Casimir inequalities for a spin-(1, ½) Heisenberg strip with two sites, one square and four pentagons per cell

Each cell n ∈ ℤ has spins aₙ and bₙ of lengths 1 and ½ (ħ = 1), and

H = Σₙ [aₙ·aₙ₊₁ + aₙ·bₙ₊₁ + bₙ·aₙ₊₂ + bₙ·bₙ₊₂].

Bound the ground-state energy per cell, e, in exact rationals by adding angular momenta.

Bounds and percentage ranges are rounded outwards (lower ends down, upper ends up), but a fraction's decimal after ≈ is rounded to the nearest. The gap and percentages come from the printed bounds.

Averaged over n, let x = ⟨aₙ·aₙ₊₁⟩, y = ⟨aₙ·bₙ₊₁ + bₙ·aₙ₊₂⟩/2 and z = ⟨bₙ·bₙ₊₂⟩, so that e = x + 2y + z. A block here is two groups of spins, with one coupling inside each and one between them. The pairs in a group of total length A add up to [A(A + 1) − Σs(s + 1)]/2, and groups of lengths A ≥ B have a scalar product in [−B(A + 1), AB]. A block's lowest level, averaged over its images under the lattice's symmetries, is a linear inequality on the means, and a linear program combines these.

Single bonds give x ≥ −2, y ≥ −1 and z ≥ −3/4, so e ≥ −2 − 2 − 3/4 = −19/4 = −4.75.

Blocks of three spins:
- a₂·(a₁ + a₃) ≥ −1×(2 + 1), so x ≥ −3/2 (the last optimum had −2).
- b₂·(a₁ + a₄) ≥ −½×(2 + 1), so y ≥ −3/4 (was −1).
- b₃·(b₁ + a₂) ≥ −½×(3/2 + 1), so y + z ≥ −5/4 (was −7/4).
Then e = x + y + (y + z) ≥ −3/2 − 3/4 − 5/4 = −7/2 = −3.5. An optimal point is x = −3/2, y = −3/4, z = −1/2.

Blocks of four spins:
- a₂·(a₁ + a₃ + b₃) ≥ −1×(5/2 + 1), so 2x + y ≥ −7/2 (was −15/4).
- b₂·(a₁ + a₄ + b₄) ≥ −½×(5/2 + 1), so 2y + z ≥ −7/4 (was −2).
- b₃·(b₁ + a₂ + b₅) ≥ −½×(2 + 1), so y + 2z ≥ −3/2 (was −7/4).
Then e = (1/2)(2x + y) + (2/3)(2y + z) + (1/6)(y + 2z) ≥ −7/4 − 7/6 − 1/4 = −19/6 ≈ −3.1667. An optimal point is x = −17/12, y = −2/3, z = −5/12.

Blocks of five spins:
- a₃·(b₁ + a₂ + a₄ + b₄) ≥ −1×(3 + 1), so x + y ≥ −2 (was −25/12).
- b₃·(b₁ + a₂ + a₅ + b₅) ≥ −½×(3 + 1), so y + z ≥ −1 (was −13/12).
Then e = (x + y) + (y + z) ≥ −2 − 1 = −3. An optimal point is x = −3/2, y = −1/2, z = −1/2. Such blocks of six gain nothing in x, y and z alone.

Bring in the uncoupled p = ⟨aₙ·bₙ + bₙ·aₙ₊₁⟩/2, q = ⟨aₙ·aₙ₊₂⟩, r = ⟨aₙ·bₙ₊₂ + bₙ·aₙ₊₃⟩/2 and t = ⟨bₙ·bₙ₊₃⟩, which must cancel in the end:
- With b₁ + a₂ + a₄ + b₄ of length 0, 1, 2 or 3, 3 a₃·(b₁ + a₂ + a₄ + b₄) + b₁·a₂ + b₁·a₄ + b₁·b₄ + a₂·a₄ + a₂·b₄ + a₄·b₄ is at least 0 − 11/4 = −11/4, −6 − 7/4 = −31/4, −9 + 1/4 = −35/4 or −12 + 13/4 = −35/4, so 6x + 6y + 2p + q + 2r + t ≥ −35/4.
- With b₁ + a₃ + b₃ of length 0, 1 or 2, −a₁·(b₁ + a₃ + b₃) + b₁·a₃ + b₁·b₃ + a₃·b₃ is at least 0 − 7/4 = −7/4, −1 − 3/4 = −7/4 or −2 + 5/4 = −3/4, so y + z − q − r ≥ −7/4.
- With b₁ + a₃ of length ½ or 3/2, −3 a₁·(b₁ + a₃) + 2 b₁·a₃ is at least −3/2 − 2 = −7/2 or −9/2 + 1 = −7/2, so 2y − 3p − 3q ≥ −7/2.
- With b₁ + b₃ of length 0 or 1, −a₁·(b₁ + b₃) + b₁·b₃ is at least 0 − 3/4 = −3/4 or −1 + 1/4 = −3/4, so z − p − r ≥ −3/4.
- b₁·b₄ ≤ ½×½, so t ≤ 1/4.
Then e = (1/6)(6x + 6y + 2p + q + 2r + t) + (17/36)(y + z) + (7/36)(2y + z) + (1/12)(y + z − q − r) + (1/36)(2y − 3p − 3q) + (1/4)(z − p − r) − (1/6)t ≥ −35/24 − 17/36 − 49/144 − 7/48 − 7/72 − 3/16 − 1/24 = −395/144 ≈ −2.7431. An optimal point is x = −143/144, y = −3/4, z = −1/4, p = 5/24, q = 11/24, r = 7/24, t = 1/4.

All two-group blocks of up to six among nine consecutive spins (ordered a₁, b₁, a₂, …), with 12 unknowns, give e ≥ −2.5538 from 10 inequalities, a separate certificate that is not printed. The uncoupled p, q, r and t were picked with hindsight, by trying subsets of the means in this program's certificate.

From above, take products of blocks in which two groups at full length are coupled to their least total spin. The projection theorem gives the moments, and a bond between blocks has their product. Periods of 1, 2, 3 and 4 cells were searched.
- Single spins, repeated every three cells: point a₁, b₁, b₃ up and a₂, b₂, a₃ down. Then x = (−2×1 + 1)/3 = −1/3, y = −1/2 and z = (1/4 − 2×1/4)/3 = −1/12, so e ≤ −17/12 ≈ −1.4167.
- Pairs, repeated every three cells: couple a₂ with b₃ to total spin ½, pointing down, so that ⟨a₂·b₃⟩ = −1, ⟨aᶻ₂⟩ = −2/3 and ⟨bᶻ₃⟩ = 1/6; point a₁, b₁ up and b₂, a₃ down. Then x = (−2/3 + 2/3 − 1)/3 = −1/3, y = (−4×1/2 − 1 − 1/9)/6 = −14/27 and z = (1/12 − 1/4 − 1/12)/3 = −1/12, so e ≤ −157/108 ≈ −1.4537.
- Up to four spins, repeated every two cells: couple a₁ + b₃ (spin 3/2) with a₂ + b₂ (spin 3/2) to a singlet, so that, for example, ⟨a₁·a₂⟩ = −5/3, ⟨a₁·b₂⟩ = −5/6 and ⟨b₂·b₃⟩ = −5/12. Then x = (−5/3 + 0)/2 = −5/6, y = (−2×5/6 + 2×0)/4 = −5/12 and z = 0, so e ≤ −5/3 ≈ −1.6667.

Numerically, locally translation-invariant density matrices on 9 spins certify e ≥ −2.362 (1 s for the best cluster tried), and a matrix-product state of bond dimension 32 certifies e ≤ −2.225 (1 s). The gap between the rational bounds −2.5538 (from all two-group blocks) and −5/3 is 0.887, about 40% of |e| ≈ 2.225. By the numerical bounds, the rational lower bound's own error is 21 to 38% of that gap.

The matrix-product state has x = −0.9162, y = −0.5793, z = −0.1512, p = 0.1976, q = −0.0491, r = 0.2331 and t = 0.1720 (uncertified). Its excess over −395/144, which includes its own error, is the sum of each inequality's slack times its multiplier:

inequality | slack | multiplier | product
6x + 6y + 2p + q + 2r + t ≥ −35/4 | 0.7613 | 1/6 | 0.1269
y + z ≥ −1 | 0.2695 | 17/36 | 0.1273
2y + z ≥ −7/4 | 0.4402 | 7/36 | 0.0856
y + z − q − r ≥ −7/4 | 0.8355 | 1/12 | 0.0696
2y − 3p − 3q ≥ −7/2 | 1.8959 | 1/36 | 0.0527
z − p − r ≥ −3/4 | 0.1681 | 1/4 | 0.0420
t ≤ 1/4 | 0.0780 | 1/6 | 0.0130

These products, from the rounded means, add up to 0.5171.

With coupling J on the z bonds, e = x + 2y + Jz. Leaving out the uncoupled pairs, the inequalities above give:

J | optimal x, y, z | e ≥
0 to 1 | −5/4, −3/4, −1/4 | −11/4 − (1/4)J
1 to 4 | −3/2, −1/2, −1/2 | −5/2 − (1/2)J